Intensity-dependent Rabi model: can a converged truncation be trusted?

A doublet (σz = ±1, σ₊ = σ₋† = |↑⟩⟨↓|) couples to an untruncated oscillator a. In units of a's quantum,
H = a†a + 10σz + 0.48(a√(a†a) + √(a†a)a†)(σ₊ + σ₋).
Among the states that H connects to |0,↓⟩ (no quanta), the lowest level seems to settle when a few are kept. Is that plateau the sector's ground energy?

Bounds are rounded outwards (lower ones down, upper ones up). Gaps and percentages come from the printed numbers, and the percentage for the plateau is rounded up.

a√(a†a)σ₊ annihilates |0,↓⟩, and √(a†a)a†σ₊ and √(a†a)a†σ₋ alternately generate |0,↓⟩, |1,↑⟩, |2,↓⟩, |3,↑⟩, |4,↓⟩, …. In this chain d(n) = ⟨n|H|n⟩ and β(n) = ⟨n−1|H|n⟩², counting sites from 0.
|2j,↓⟩: d(2j) = 2j − 10, β(2j) = 0.2304(2j)².
|2j+1,↑⟩: d(2j+1) = (2j+1) + 10 = 2j + 11, β(2j+1) = 0.2304(2j+1)².
Thus d = −10, 11, −8, 13, −6, 15, −4, 17, … and β = 0, 0.2304, 0.9216, 2.0736, 3.6864, 5.76, 8.2944, 11.2896, ….

Cut after sites 1, 2, 3, 4, 6 and 8, the chain gives the upper bounds −10.01096570, −10.01121005, −10.01122178, −10.01122229, −10.01122232 and −10.01122232.

Further along, a flat wave of alternating sign has about this energy:
n | (d(n) + d(n+1))/2 | β(n+1) | β(n+2) | mean d minus both √β
2 | 2.5 | 2.0736 | 3.6864 | −0.860
4 | 4.5 | 5.76 | 8.2944 | −0.780
10 | 10.5 | 27.8784 | 33.1776 | −0.540
20 | 20.5 | 101.6064 | 111.5136 | −0.140
40 | 40.5 | 387.3024 | 406.4256 | 0.660
100 | 100.5 | 2350.3104 | 2397.0816 | 3.06
200 | 200.5 | 9308.3904 | 9401.2416 | 7.06
400 | 400.5 | 37048.5504 | 37233.5616 | 15.1

For any weight q > 0, a link can lower the energy by at most qψ(n)² + (β/q)ψ(n−1)², by a completed square. So H ≥ diag R, with R(n) = d(n) − q(n) − β(n+1)/q(n+1) and q(0) = 0. The weights q(2j) = 0.64(2j) and q(2j+1) = 0.64(2j+1) give
R(2j) = 2j − 10 − 0.64(2j) − 0.36(2j+1) = −10.36,
R(2j+1) = 2j + 11 − 0.64(2j+1) − 0.36(2j+2) = 9.64.
So the lowest energy is E ≥ R(0) = −10.36.

Now keep up to 7 sites exact. For the tail, q(2j) = 0.48(2j) and q(2j+1) = 0.5(2j+1) give
R(2j) = 2j − 10 − 0.48(2j) − 0.4608(2j+1) = 0.1184j − 10.4608,
R(2j+1) = 2j + 11 − 0.5(2j+1) − 0.48(2j+2) = 0.04j + 9.54.
Beyond site 6, R(n) ≥ R(8) = −9.9872 ≥ x = −10.01124, so there the pivots of H − x, eliminated inwards by p(n) = d(n) − x − β(n+1)/p(n+1), are at least q(n). From q(7) = 3.5, rounding down:
p(6): 6.01124 − 11.2896/3.5 → 2.78564
p(5): 25.01124 − 8.2944/2.78564 → 22.03368
p(4): 4.01124 − 5.76/22.03368 → 3.74982
p(3): 23.01124 − 3.6864/3.74982 → 22.02815
p(2): 2.01124 − 2.0736/22.02815 → 1.9171
p(1): 21.01124 − 0.9216/1.9171 → 20.53051
p(0): 0.01124 − 0.2304/20.53051 → 0.00001
All are positive, so E ≥ −10.01124. Each row below is a separate certificate, whose pivots keep more digits than the worked ones. With S = d(0) − E ≈ 0.0112:
last site kept | lower (pivots) | upper (chain cut there) | gap/S | time
1 | −10.35 (tail) | −10.01 | 30 | 3 ms
2 | −10.23 (tail) | −10.01 | 20 | 4 ms
3 | −10.23 (tail) | −10.01 | 20 | 4 ms
4 | −10.106 (tail) | −10.011 | 8.5 | 3 ms
5 | −10.106 (tail) | −10.011 | 8.5 | 3 ms
6 | −10.0112223315 | −10.0112223287 | 2.5e-7 | 4 ms
(tail): set by the least R further out.

So the plateau is the lowest level, to within 0.0002% of S. The last trial state peaks on site 0, |0,↓⟩, with ⟨a†a⟩ ≈ 8.23e-4 and ⟨σz⟩ ≈ −0.999 (uncertified). The first bound is short by 3114% of S.